Pairing of 19 active neutrons in the orbits above ¹⁰⁰Sn: quasi-spin bounds

Above a frozen core, the model keeps five levels (d5/2, g7/2, s1/2, d3/2, h11/2) at ε = 0, 0.2, 2.4, 2.6, 3 MeV, with room for 3, 4, 1, 2, 6 time-reversed pairs. Of the 19 neutrons, one in d3/2 stays unpaired (seniority 1), and its fixed energy 2.6 is left out. With p_j pairs in level j, and S₊ = Σ S_j₊ creating a pair in any state,
H = 0.4 p₂ + 4.8 p₃ + 5.2 p₄ + 6 p₅ − G S₊S₋, G = 0.5 MeV.
Bound the lowest energy E in this sector.

Bounds are rounded outwards (lower ones down, upper ones up), and the terms that go into them to the safe side. Gaps come from the printed numbers, unless stated otherwise.

Blocking leaves Ω = 3, 4, 1, 1, 6 places for 9 pairs. The levels are quasi-spins 3/2, 2, 1/2, 1/2, 3, with S_j₊S_j₋ = p_j(Ω_j − p_j + 1). The Fermi sea p = (3, 4, 1, 1, 0) gives E ≤ 11.6 − 0.5·(3·1 + 4·1 + 1·1 + 1·1) = 7.1. The total quasi-spin is ≤ 15/2, so its Casimir gives S₊S₋ ≤ 9·7 = 63 and E ≥ 11.6 − 0.5·63 = −19.9. The state φ that attains 63 fills each level to 3/5, and has energy (3/5)·47.6 − 31.5 ≤ −2.94.

Schur complement. The state φ draws 9 of 15 places without replacement, so its energy variance is (9·6/14)·[266.72/15 − (47.6/15)²] ≤ 29.744. Orthogonal to φ the quasi-spin is ≤ 13/2, so S₊S₋ ≤ 8·6 and H ≥ 11.6 − 0.5·48 = −12.4. The lower root of (−2.94 − E)(−12.4 − E) = 29.744 gives E ≥ −14.89.

Pair vibrations (RPA). Close the lowest two levels, with seven pairs and energy 1.6. Let b = S_j₋/√Ω_j above and S_j₊/√Ω_j below. Then b†b is at most the number of excitations and [b, b†] ≤ 1, so Bogoliubov's sum of squares for true bosons, if stable, still bounds H from below. Give the bosons the coupling 0.16, and bound the other 0.34 of G by the Casimir. The modes solve
3/z + 4/(z − 0.4) + 1/(4.8 − z) + 1/(5.2 − z) + 6/(6 − z) = 1/0.16.
At z = 3.722 the left side is at most 0.8061 + 1.2041 + 0.9277 + 0.6766 + 2.6339 < 1/0.16, so this chemical potential is stable, and the roots below that are ≤ 0.146 and 1.955. Their shifts from the closed levels give the zero-point energy, and the two extra pairs count at the chemical potential, so E ≥ 1.6 + 2·3.722 − (0.146 − 0) − (1.955 − 0.4) − 0.34·63 ≥ −14.08.

Barta. No off-diagonal element of H is positive, so E is at least the least local energy Hψ/ψ of any ψ > 0. With the amplitude Π x_j^p_j on each placement of the 9 pairs, Hψ/ψ = Σ 2ε_j p_j − G[9 + (Σ p_j/x_j)(Σ (Ω_j − p_j) x_j)]. For x = 1, 0.965, 0.591, 0.554, 0.481, the five lowest of the 67 fillings p and the highest are
(3, 4, 1, 1, 0): 11.6 − 0.5·(9 + 10.643·2.886) ≥ −8.26
(3, 4, 1, 0, 1): 12.4 − 0.5·(9 + 10.917·2.959) ≥ −8.26
(3, 4, 0, 0, 2): 13.6 − 0.5·(9 + 11.304·3.069) ≥ −8.25
(0, 1, 1, 1, 6): 46.4 − 0.5·(9 + 17.0074·5.895) ≥ −8.23
(1, 0, 1, 1, 6): 46 − 0.5·(9 + 16.972·5.86) ≥ −8.23
(0, 4, 1, 1, 3): 29.6 − 0.5·(9 + 13.88·4.443) ≥ −5.74
So E ≥ −8.26.

Two-level pieces. Write H as a sum of four pieces, each with one step of the spectrum and a share of G, so that E is at least the sum of their minima. With q pairs above level k, a piece is tridiagonal in q, for two quasi-spins that Perron–Frobenius makes maximal.
k | piece | quasi-spins | q | lowest ≥
1 | 0.4 q − 0.015 S₊S₋ | 3/2, 6 | 6 to 9 | 1.656
2 | 4.4 q − 0.38 S₊S₋ | 7/2, 4 | 2 to 8 | −6.011
3 | 0.4 q − 0.035 S₊S₋ | 4, 7/2 | 1 to 7 | −0.820
4 | 0.8 q − 0.07 S₊S₋ | 9/2, 3 | 0 to 6 | −2.111
Piece 1 has diagonal (1.725, 2.11, 2.555, 3.06) and off-diagonal −0.015·(√126, √160, √108). Shifted by −1.656, its pivots are 0.0690, 0.0431, 0.0643, 1.0 > 0.
Piece 2 has diagonal (0.82, 1.8, 4.3, 8.32, 13.86, 20.92, 29.5) and off-diagonal −0.38·(√126, √240, √300, √288, √210, √96). Shifted by 6.011, its pivots are 6.83, 5.15, 3.58, 2.23, 1.18, 1.24, 24 > 0.
Piece 3 has diagonal (−0.125, −0.11, 0.045, 0.34, 0.775, 1.35, 2.065) and off-diagonal −0.035·(√96, √210, √288, √300, √240, √126). Shifted by 0.820, its pivots are 0.695, 0.541, 0.389, 0.254, 0.147, 0.168, 2.0 > 0.
Summing all four, E ≥ −7.286.

The projected BCS state (S₁₊ + 0.95 S₂₊ + 0.53 S₃₊ + 0.49 S₄₊ + 0.44 S₅₊)⁹|blocked⟩/9! has a squared norm of about 6.17, the t⁹ coefficient of (1 + t)³ (1 + 0.9025 t)⁴ (1 + 0.2809 t) (1 + 0.2401 t) (1 + 0.1936 t)⁶. It has ⟨p⟩ ≈ 2.41, 3.14, 0.511, 0.469, 2.47 and, from unrounded values, Σ 2ε_j⟨p_j⟩ ≤ 20.9455 and ⟨S₊S₋⟩ ≥ 55.54047, so E ≤ 20.9455 − 0.5·55.54047 ≤ −6.8247. Barta's least and greatest local energies Hψ/ψ for a converged ψ > 0 (67 components, 10 ms) give −6.8326 ≤ E ≤ −6.8325, with ⟨p⟩ ≈ 2.41, 3.15, 0.505, 0.473, 2.46. That upper bound is a gain of 13.9325 MeV on the sea, of which this projected state misses 0.056%.

The column G = 0.5 gives the gap from each lower bound above to −6.8325, as a share of that gain. The other two use their own gains, and retuned, unrounded bounds.
method | G = 0.125 | G = 0.5 | G = 2 | time
Casimir | 741% | 94% | 17% | <1 ms
Schur | 727% | 58% | 1.1% | <1 ms
bosons | 90% | 52% | 11% | 0.1 s
Barta | 71% | 10% | 0.56% | 20 ms
two-level pieces | 83% | 3.3% | 0.13% | 60 ms